H₅⁴⁺ as a square pyramid: a lower bound from the local energy of a combination of Slater functions

An electron moves around these fixed nuclei, with positions (x, y, z) in bohr:
  1: charge 1 at (0, 0, 0.56)
  2: charge 1 at (0.71, 0, −0.14)
  3: charge 1 at (0, 0.71, −0.14)
  4: charge 1 at (−0.71, 0, −0.14)
  5: charge 1 at (0, −0.71, −0.14)
E is the ground-state energy. In atomic units, without the constant repulsion between the nuclei, H = −∇²/2 + V, where V is the sum over the nuclei of −(charge)/(distance from the nucleus). Write Δ for ∇².
A variational calculation with many Gaussians gives E ≈ −4.6116 (computed). The task is to prove a lower bound without a basis set.

Terms that are alike share a coefficient, and are written as sums:
  Σ is over all the nuclei
  Σ_A is over nucleus 1
  Σ_B is over nuclei 2, 3, 4 and 5
  Σ_K is over the pairs (1, 2), (1, 3), (1, 4) and (1, 5), 1.0 apart
  Σ_L is over the pairs (2, 3), (2, 5), (3, 4) and (4, 5), 1.0 apart
  Σ_M is over the pairs (2, 4) and (3, 5), 1.4 apart
  Σ_T is over the triples (1, 2, 3), (1, 2, 5), (1, 3, 4) and (1, 4, 5)
  Σ_U is over the triples (1, 2, 4) and (1, 3, 5)
Inside a sum, a, b and d are the electron's distances from the first, second and third nucleus. So |∇a| = 1 and Δa = 2/a, and c = ∇a·∇b is the cosine of the angle between the directions to the two nuclei. Also r² = x² + y² + z².

For a positive function P, which may have cusps but no kink across a surface, the local energy of φ = P is
  W = Hφ/φ = V − ΔP/(2P).
For any state ψ, integration by parts gives ⟨ψ|H − W|ψ⟩ = ∫|∇ψ − ψ∇φ/φ|²/2 ≥ 0, so E ≥ inf W (Barta's inequality). If P is a linear combination of fixed functions, W ≥ a given bound is one linear constraint on the coefficients for each point, so the best bound comes from linear programs, and needs no integrals. Only a few constraints are active. Adding a multiple of f to P changes W at the rate ((V − W)f − Δf/2)/P. The sum of these rates, weighted by the active constraints' Lagrange multipliers, is the rate at which the best bound starts to change, so it gives the coefficient's sign. The exception is an f that outgrows P far away, as a negative coefficient would then make P negative. Limits are for ε → 0⁺. Where W diverges, the constraint is that its leading coefficient is not negative, and the rates are those of that coefficient. The rates use the printed coefficients. Multipliers and optimized values are only computed. The multipliers add up to 1, apart from those where W diverges, and negligible ones are left out. “Proved” means that P > 0 and W ≥ the bound were verified for all configurations by interval arithmetic on boxes, with 1/r as a coordinate far away, and with each pole bounded through its coefficient. Proved bounds are rounded down, and the gaps and their percentages come from the bounds and E as printed.

Far away, W tends to −k²/2 if P falls off as exp(−kr), so the bound can only approach E if k ≤ √(−2E) ≈ 3.04. Start with equal orbitals on all the nuclei, P = Σ(exp(−2.6a)). At a nucleus, W has a pole with coefficient 2.6/P minus the charge. For one nucleus of each kind:
  nucleus 1: P ≈ 1.299, coefficient 1.002
  nucleus 2: P ≈ 1.247, coefficient 1.085
No pole is negative, and E ≥ −6.9 is proved, which leaves a gap of 2.3 to the computed E. W is lowest at (0, 0, 0), 0.56 from nucleus 1, which is constraint (1).

Each new term comes from a scan of simple ones, with exponents and constants sized from the variational calculation. Every candidate in turn is added, with all the coefficients roughly optimized, and is set aside if that fails or makes them very large. One of the rest is picked by how close its bound comes to the computed E, with a penalty for a long formula. The other candidates shown are sampled afterwards, favouring those that gain, but leaving out any that beat it or nearly tie. Pairs of the candidates shown are tried too, though some may be skipped. A pair is kept only if it looks clearly better than those tried that include the term picked and have no tiny coefficient. The search also tries dropping a term that it added earlier. These tries are reported only when they are adopted.

Round 1. About 100 candidates are tried for a term βf, including these:
  f = Σ_K(a exp(−2.6b)), Δf = Σ_K((2/a − 5.2a/b + 6.76a − 5.2c) exp(−2.6b)). It outgrows P far away, so β ≥ 0.
  f = Σ_K((b − a) exp(−2.6b)), Δf = Σ_K((−2/a + 2/b − 10.4 + 5.2a/b − 6.76a + 6.76b + 5.2c) exp(−2.6b)).
  f = Σ_M(exp(−0.52a − 2.08b) + exp(−2.08a − 0.52b)), Δf = Σ_M((−1.04/a − 4.16/b + 0.2704(17 + 8c)) exp(−0.52a − 2.08b) + (−4.16/a − 1.04/b + 0.2704(17 + 8c)) exp(−2.08a − 0.52b)).
  f = Σ_B(a exp(−10a)), Δf = Σ_B((2/a − 40 + 100a) exp(−10a)).
  f = Σ_M((a − b) exp(−2.6a) + (b − a) exp(−2.6b)), Δf = Σ_M((2/a − 2/b − 10.4 + 5.2b/a + 6.76a − 6.76b + 5.2c) exp(−2.6a) + (−2/a + 2/b − 10.4 + 5.2a/b − 6.76a + 6.76b + 5.2c) exp(−2.6b)).
  f = exp(−2.6√(0.5 + r²)), Δf = (6.76r²/(0.5 + r²) + 2.6r²/((0.5 + r²)√(0.5 + r²)) − 7.8/√(0.5 + r²)) exp(−2.6√(0.5 + r²)).
One more from the sample is left out, because its weighted sum of rates is unreliable.
With all the coefficients optimized again:
  f | rate at (1) | best β | bound
  Σ_K(a exp(−2.6b)) | −1.8 | no gain (meaning under about 1% of what is left to gain)
  Σ_K((b − a) exp(−2.6b)) | 2.5 | 0.52 | −5.71
  Σ_M(exp(−0.52a − 2.08b) + exp(−2.08a − 0.52b)) | 1.3 | 1.3 | −6.22
  Σ_B(a exp(−10a)) | −0.061 | −4.3 | −6.54
  Σ_M((a − b) exp(−2.6a) + (b − a) exp(−2.6b)) | 3.6 | 0.41 | −5.42
  exp(−2.6√(0.5 + r²)) | 0.95 | 9.1 | −5.06
Keep exp(−2.6√(0.5 + r²)), so that P = Σ(exp(−2.6a)) + β exp(−2.6√(0.5 + r²)).
With β = 9, E ≥ −5.06 is proved, which leaves a gap of 0.45.
At the optimum, the active constraints are:
  (1) (0.5, 0.5, −0.1), 0.54 from nuclei 2 and 3: multiplier 0.56
  (2) (0.5, 0, 0), 0.25 from nucleus 2: multiplier 0.44

Round 2. About 100 candidates are tried for a term γf, including these:
  f = Σ_L(exp(−1.3a − 1.3b)), Δf = Σ_L((−2.6/a − 2.6/b + 3.38(1 + c)) exp(−1.3a − 1.3b)).
  f = Σ_K((a + b)² exp(−1.3a − 1.3b)), Δf = Σ_K((4(a + b)/a − 2.6(a + b)²/a + 4(a + b)/b − 2.6(a + b)²/b + 4(1 + c) − 10.4(1 + c)(a + b) + 3.38(1 + c)(a + b)²) exp(−1.3a − 1.3b)). It outgrows P far away, so γ ≥ 0.
  f = Σ_L((a − b)² exp(−1.3a − 1.3b)), Δf = Σ_L((4(a − b)/a − 2.6(a − b)²/a − 4(a − b)/b − 2.6(a − b)²/b + 4(1 − c) + 3.38(1 + c)(a − b)²) exp(−1.3a − 1.3b)).
  f = Σ_M((a² − b²) exp(−4a) + (b² − a²) exp(−4b)), Δf = Σ_M((−24a + 8b²/a + 16a² − 16b² + 16bc) exp(−4a) + (8a²/b − 24b − 16a² + 16ac + 16b²) exp(−4b)).
  f = Σ_K(exp(−2a − 2b)), Δf = Σ_K((−4/a − 4/b + 8 + 8c) exp(−2a − 2b)).
  f = Σ_T(exp(−0.87a − 0.87b − 0.87d)).
  f = Σ_T((a + b + d) exp(−0.87a − 0.87b − 0.87d)).
With all the coefficients optimized again:
  f | rates at (1), (2) | weighted sum | best γ | bound
  Σ_L(exp(−1.3a − 1.3b)) | 0.43, 0.31 | 0.38 | 0.14 | −5.04
  Σ_K((a + b)² exp(−1.3a − 1.3b)) | −0.13, −2.1 | −1.0 | no gain
  Σ_L((a − b)² exp(−1.3a − 1.3b)) | −0.57, 0.34 | −0.17 | no gain
  Σ_M((a² − b²) exp(−4a) + (b² − a²) exp(−4b)) | 1.2, 0.89 | 1.1 | 0.14 | −4.95
  Σ_K(exp(−2a − 2b)) | −0.094, 0.32 | 0.088 | 0.19 | −5.05
  Σ_T(exp(−0.87a − 0.87b − 0.87d)) | 0.15, 0.17 | 0.16 | 2.1 | −4.92
  Σ_T((a + b + d) exp(−0.87a − 0.87b − 0.87d)) | 0.21, −0.96 | −0.30 | −0.029 | −5.05
Keep Σ_T(exp(−0.87a − 0.87b − 0.87d)), so that P = Σ(exp(−2.6a)) + β exp(−2.6√(0.5 + r²)) + γ Σ_T(exp(−0.87a − 0.87b − 0.87d)).
With γ = 2 and β = 7, E ≥ −4.92 is proved, which leaves a gap of 0.31.
At the optimum, the active constraint is:
  (1) (0.2, 0.5, −0.3), 0.33 from nucleus 3: multiplier 1

Round 3. About 90 candidates are tried for a term δf, including these:
  f = Σ_K(ab exp(−5a − 5b)), Δf = Σ_K((2a/b + 2b/a − 10a(2 + c) − 10b(2 + c) + 2c + 50ab(1 + c)) exp(−5a − 5b)).
  f = Σ_A(a² exp(−4a)), Δf = Σ_A((6 − 24a + 16a²) exp(−4a)).
  f = Σ_K((b² − a²) exp(−10b)), Δf = Σ_K((20a²/b − 60b − 100a² + 40ac + 100b²) exp(−10b)).
  f = Σ_M(exp(−1.3a − 1.3b)), Δf = Σ_M((−2.6/a − 2.6/b + 3.38(1 + c)) exp(−1.3a − 1.3b)).
  f = Σ_B(exp(−10a)), Δf = Σ_B((100 − 20/a) exp(−10a)).
  f = Σ_A(exp(−2.6a)/(2 + a)), Δf = Σ_A((−5.2/(a(2 + a)) + 6.76/(2 + a) − 2/(a(2 + a)²) + 5.2/(2 + a)² + 2/(2 + a)³) exp(−2.6a)).
  f = z exp(−2.6√(0.5 + r²))/(0.5 + r²), Δf = (−13z/((0.5 + r²)√(0.5 + r²)) − 10z/(0.5 + r²)² + 6.76r²z/(0.5 + r²)² + 13r²z/((0.5 + r²)²√(0.5 + r²)) + 8r²z/(0.5 + r²)³) exp(−2.6√(0.5 + r²)).
With all the coefficients optimized again:
  f | rate at (1) | best δ | bound
  Σ_K(ab exp(−5a − 5b)) | −0.00092 | −31 | −4.89
  Σ_A(a² exp(−4a)) | −0.011 | −2.2 | −4.90
  Σ_K((b² − a²) exp(−10b)) | 0.38 | 0.056 | −4.90
  Σ_M(exp(−1.3a − 1.3b)) | 0.088 | 3.9 | −4.78
  Σ_B(exp(−10a)) | −0.38 | −0.056 | −4.90
  Σ_A(exp(−2.6a)/(2 + a)) | −0.040 | −0.40 | −4.90
  z exp(−2.6√(0.5 + r²))/(0.5 + r²) | −0.054 | −3.3 | −4.81
Keep Σ_M(exp(−1.3a − 1.3b)), so that P = Σ(exp(−2.6a)) + β exp(−2.6√(0.5 + r²)) + γ Σ_T(exp(−0.87a − 0.87b − 0.87d)) + δ Σ_M(exp(−1.3a − 1.3b)).
With δ = 3.9, γ = 3.6 and β = −1.6, E ≥ −4.777 is proved, which leaves a gap of 0.17.
At the optimum, the active constraints are:
  (1) (0.5, 0.5, −0.4), 0.60 from nuclei 2 and 3: multiplier 0.55
  (2) (0.2, 0.2, 0.8), 0.37 from nucleus 1: multiplier 0.45

Round 4. So far k = 2.6. Try other values in P = Σ(exp(−ka)) + β exp(−k√(0.5 + r²)) + γ Σ_T(exp(−ka/3 − kb/3 − kd/3)) + δ Σ_M(exp(−0.5ka − 0.5kb)), with k/3 rounded up to two digits, optimizing the coefficients for each:
  k = 2.1: −5.310
  k = 2.4: −4.847
  k = 2.6: −4.776
  k = 2.8: −4.926
  k = 3: −5.180
So k stays at 2.6.

Round 5. About 90 candidates are tried for a term ηf, including these:
  f = Σ_L((a + b)² exp(−1.3a − 1.3b)), Δf = Σ_L((4(a + b)/a − 2.6(a + b)²/a + 4(a + b)/b − 2.6(a + b)²/b + 4(1 + c) − 10.4(1 + c)(a + b) + 3.38(1 + c)(a + b)²) exp(−1.3a − 1.3b)). It outgrows P far away, so η ≥ 0.
  f = Σ_L(exp(−2a − 2b)), Δf = Σ_L((−4/a − 4/b + 8 + 8c) exp(−2a − 2b)).
  f = Σ_M(exp(−5a − 5b)), Δf = Σ_M((−10/a − 10/b + 50 + 50c) exp(−5a − 5b)).
  f = exp(−4√(2 + r²)), Δf = (16r²/(2 + r²) + 4r²/((2 + r²)√(2 + r²)) − 12/√(2 + r²)) exp(−4√(2 + r²)).
With all the coefficients optimized again:
  f | rates at (1), (2) | weighted sum | best η | bound
  Σ_L((a + b)² exp(−1.3a − 1.3b)) | −0.046, −0.13 | −0.084 | no gain
  Σ_L(exp(−2a − 2b)) | 0.075, −0.071 | 0.0093 | no gain
  Σ_M(exp(−5a − 5b)) | −0.00094, −0.00014 | −0.00058 | −39 | −4.755
  exp(−4√(2 + r²)) | 0.00035, −0.000046 | 0.00017 | 380 | −4.704
Keep exp(−4√(2 + r²)), so that P = Σ(exp(−2.6a)) + β exp(−2.6√(0.5 + r²)) + γ Σ_T(exp(−0.87a − 0.87b − 0.87d)) + δ Σ_M(exp(−1.3a − 1.3b)) + η exp(−4√(2 + r²)).
With η = 380, δ = 2.5, γ = 3 and β = −4.4, E ≥ −4.706 is proved, which leaves a gap of 0.094.
At the optimum, the active constraints are:
  (1) (0.7, 0.7, −0.3), 0.72 from nuclei 2 and 3: multiplier 0.78
  (2) (0.14, 0.15, 0.64), 0.22 from nucleus 1: multiplier 0.11
  (3) (0, 0, −1.8), 1.8 from nuclei 2, 3, 4 and 5: multiplier 0.07
  (4) (0, 0, 0), 0.56 from nucleus 1: multiplier 0.04

Round 6. About 90 candidates are tried for a term ζf, including these:
  f = Σ_U((a + b + d) exp(−0.87a − 0.87b − 0.87d)).
  f = Σ_L((a² − b²) exp(−4a) + (b² − a²) exp(−4b)), Δf = Σ_L((−24a + 8b²/a + 16a² − 16b² + 16bc) exp(−4a) + (8a²/b − 24b − 16a² + 16ac + 16b²) exp(−4b)).
  f = Σ_L((a − b) exp(−2.6a) + (b − a) exp(−2.6b)), Δf = Σ_L((2/a − 2/b − 10.4 + 5.2b/a + 6.76a − 6.76b + 5.2c) exp(−2.6a) + (−2/a + 2/b − 10.4 + 5.2a/b − 6.76a + 6.76b + 5.2c) exp(−2.6b)).
  f = Σ_K(a exp(−2.6b)). It outgrows P far away, so ζ ≥ 0.
With all the coefficients optimized again:
  f | rates at (1), (2), (3), (4) | weighted sum | best ζ | bound
  Σ_U((a + b + d) exp(−0.87a − 0.87b − 0.87d)) | 0.14, −0.16, 0.51, −0.15 | 0.12 | 0.071 | −4.699
  Σ_L((a² − b²) exp(−4a) + (b² − a²) exp(−4b)) | 0.42, 0.16, 0.080, 0.57 | 0.37 | 0.064 | −4.681
  Σ_L((a − b) exp(−2.6a) + (b − a) exp(−2.6b)) | 0.44, 0.21, 0.18, 0.71 | 0.41 | 0.11 | −4.666
  Σ_K(a exp(−2.6b)) | 0.22, −0.39, 0.51, −0.51 | 0.14 | 0.032 | −4.703
Keep Σ_L((a − b) exp(−2.6a) + (b − a) exp(−2.6b)), so that P = Σ(exp(−2.6a)) + β exp(−2.6√(0.5 + r²)) + γ Σ_T(exp(−0.87a − 0.87b − 0.87d)) + δ Σ_M(exp(−1.3a − 1.3b)) + η exp(−4√(2 + r²)) + ζ Σ_L((a − b) exp(−2.6a) + (b − a) exp(−2.6b)).
With ζ = 0.11, η = 240, δ = 1.2, γ = 1.9 and β = −1.6, E ≥ −4.667 is proved, which leaves a gap of 0.055.
At the optimum, the active constraints are:
  (1) (0.7, 0.7, −0.4), 0.75 from nuclei 2 and 3: multiplier 0.51
  (2) (0.83, 0, 0.19), 0.35 from nucleus 2: multiplier 0.36
  (3) (0, 0, 0.1), 0.46 from nucleus 1: multiplier 0.08
  (4) (0, 0, −1.7), 1.7 from nuclei 2, 3, 4 and 5: multiplier 0.05

Round 7. About 90 candidates are tried for a term κf, including these:
  f = Σ_K(exp(−0.52a − 2.08b)), Δf = Σ_K((−1.04/a − 4.16/b + 0.2704(17 + 8c)) exp(−0.52a − 2.08b)).
  f = Σ_M((a² − b²) exp(−10a) + (b² − a²) exp(−10b)), Δf = Σ_M((−60a + 20b²/a + 100a² − 100b² + 40bc) exp(−10a) + (20a²/b − 60b − 100a² + 40ac + 100b²) exp(−10b)).
  f = Σ_B(exp(−2.6a)), Δf = Σ_B((6.76 − 5.2/a) exp(−2.6a)).
  f = Σ_M(exp(−0.52a − 2.08b) + exp(−2.08a − 0.52b)).
  f = Σ_B(exp(−2.6a)/(1 + a)), Δf = Σ_B((−5.2/(a(1 + a)) + 6.76/(1 + a) − 2/(a(1 + a)²) + 5.2/(1 + a)² + 2/(1 + a)³) exp(−2.6a)).
  f = Σ_M((a − b)² exp(−1.3a − 1.3b)), Δf = Σ_M((4(a − b)/a − 2.6(a − b)²/a − 4(a − b)/b − 2.6(a − b)²/b + 4(1 − c) + 3.38(1 + c)(a − b)²) exp(−1.3a − 1.3b)).
With all the coefficients optimized again:
  f | rates at (1), (2), (3), (4) | weighted sum | best κ | bound
  Σ_K(exp(−0.52a − 2.08b)) | −0.033, 0.29, −0.19, 0.012 | 0.073 | 0.22 | −4.655
  Σ_M((a² − b²) exp(−10a) + (b² − a²) exp(−10b)) | 0.091, 0.85, 0.019, 0.000011 | 0.35 | 0.0085 | −4.662
  Σ_B(exp(−2.6a)) | −0.025, 0.38, −0.50, 0.0081 | 0.084 | 0.28 | −4.649
  Σ_M(exp(−0.52a − 2.08b) + exp(−2.08a − 0.52b)) | 0.024, 0.069, −0.15, 0.12 | 0.031 | 0.76 | −4.650
  Σ_B(exp(−2.6a)/(1 + a)) | −0.20, 0.24, −0.39, −0.096 | −0.052 | −0.055 | −4.664
  Σ_M((a − b)² exp(−1.3a − 1.3b)) | 0.020, 0.20, −0.32, −0.10 | 0.052 | 0.45 | −4.651
Keep Σ_B(exp(−2.6a)), so that P = Σ(exp(−2.6a)) + β exp(−2.6√(0.5 + r²)) + γ Σ_T(exp(−0.87a − 0.87b − 0.87d)) + δ Σ_M(exp(−1.3a − 1.3b)) + η exp(−4√(2 + r²)) + ζ Σ_L((a − b) exp(−2.6a) + (b − a) exp(−2.6b)) + κ Σ_B(exp(−2.6a)).
With κ = 0.28, ζ = 0.173, η = 240, δ = 1, γ = 2.25 and β = −1.1, E ≥ −4.65 is proved, which leaves a gap of 0.038.

In all, P = Σ(exp(−2.6a)) − 1.1 exp(−2.6√(0.5 + r²)) + 2.25 Σ_T(exp(−0.87a − 0.87b − 0.87d)) + Σ_M(exp(−1.3a − 1.3b)) + 240 exp(−4√(2 + r²)) + 0.173 Σ_L((a − b) exp(−2.6a) + (b − a) exp(−2.6b)) + 0.28 Σ_B(exp(−2.6a))
gives E ≥ −4.65. The gap is 0.83% of the binding energy, −E.